A Delsarte–Yudin test of the axes through a Reed–Solomon code of length 10 and dimension 3 over GF(11) as a ground state of 1/r² on ℝP⁹⁹

N = 1331 undirected axes in ℝ¹⁰⁰ act as classical particles. Two at an angle θ have the distance r = sin θ. The energy E sums 1/r² over all 885115 pairs, and E₀ is its minimum. The candidate is the axes through the values of all polynomials of degree below 3 over GF(11) at 10 fixed points, with each symbol replaced by a vertex of a regular simplex in ℝ¹⁰ centred at 0 and the whole vector normalized.

Bounds are rounded outwards (lower ones down, upper ones up). Unlike other decimals, differences from a bound (also as percentages) use its printed value.

Words that differ in w places have the inner product 1 − (11/100)w. Any 3 symbols determine a word, so inclusion–exclusion counts its partners as 450 at w = 8, 300 at w = 9, 580 at w = 10. For axes these inner products are squared.

With t = cos²θ, a pair has f(t) = 1/(1 − t). The zonal polynomials of ℝP⁹⁹ are P₁ = (100t − 1)/99, P₂ = (3536t² − 204t + 1)/3333, P₃ = (396864t³ − 55120t² + 1560t − 5)/343299, P₄ = (1343232t⁴ − 335808t³ + 22896t² − 424t + 1)/1029897, P₅ = (18619392t⁵ − 7223040t⁴ + 887040t³ − 39600t² + 540t − 1)/12244331, … Decimals are calculated from unrounded values, and then rounded.
t | partners n | f | P₁ | P₂ | P₃ | P₄ | P₅
1/10000 | 300 | 10000/9999 | −1/100 | 1837/6250000 | −1.4112×10⁻⁵ | 9.3002×10⁻⁷ | −7.7293×10⁻⁸
1/100 | 580 | 100/99 | 0 | −13/63125 | 1.5977×10⁻⁵ | −1.2358×10⁻⁶ | 1.0263×10⁻⁷
9/625 | 450 | 625/616 | 1/225 | −0.00036135 | 2.1029×10⁻⁵ | −1.2650×10⁻⁶ | 7.4662×10⁻⁸
So E/N = ½ Σ n f = 34168375/50904. The candidate's structure factors S_k = 1 + Σ n P_k are S₁ = 0, S₂ = 0.80612, S₃ = 1.0145, S₄ = 0.99899, S₅ = 1.0001, so it's a 1-design. Any configuration's S_k are sums of squares, and for h = Σ c_k P_k,
2E/N = 1331c₀ − h(1) + Σ n (f − h) + Σ_(k≥1) c_k S_k.
A bound needs h ≤ f and c₁, c₂, … ≥ 0.

Interpolating f at its own 1/10000, 1/10000, 1/100, 1/100, 9/625, 9/625 gives Newton coefficients 10000/9999, 1.0002, 1.0103031, 1.0205081, 1.0354182, 1.050546, and h = 1.0103093 + 1.051543 P₁ + 1.0924976 P₂ + 1.1259317 P₃ + 1.0784898 P₄ + 0.69085141 P₅. It proves E₀/N ≥ 669.336, and misses the candidate by (c₂S₂ + c₃S₃ + c₄S₄ + c₅S₅)/2 ≈ 1.90.

With S₁ = 0 the 1330 partners have the mean t = 1231/133000, so Jensen's inequality suggests a tangent nearby. At t = 1/100, f = 100/99 and f′ = 10000/9801, so the tangent is h = 100/99 + (100/99) P₁. The slack f − h = (10000/9801)(t − 1/100)²/(1 − t) is nonnegative on [0, 1). Hence E₀/N ≥ (1331c₀ − h(1))/2 = (1331 × 100/99 − 200/99)/2, and
671.2121 ≤ E₀/N ≤ 671.2317.

These bounds differ by 0.0196, which is 3.1% of the 0.624 saved over random positions. Of the slack, 76.9% comes from t = 1/10000 and 23.1% from t = 9/625.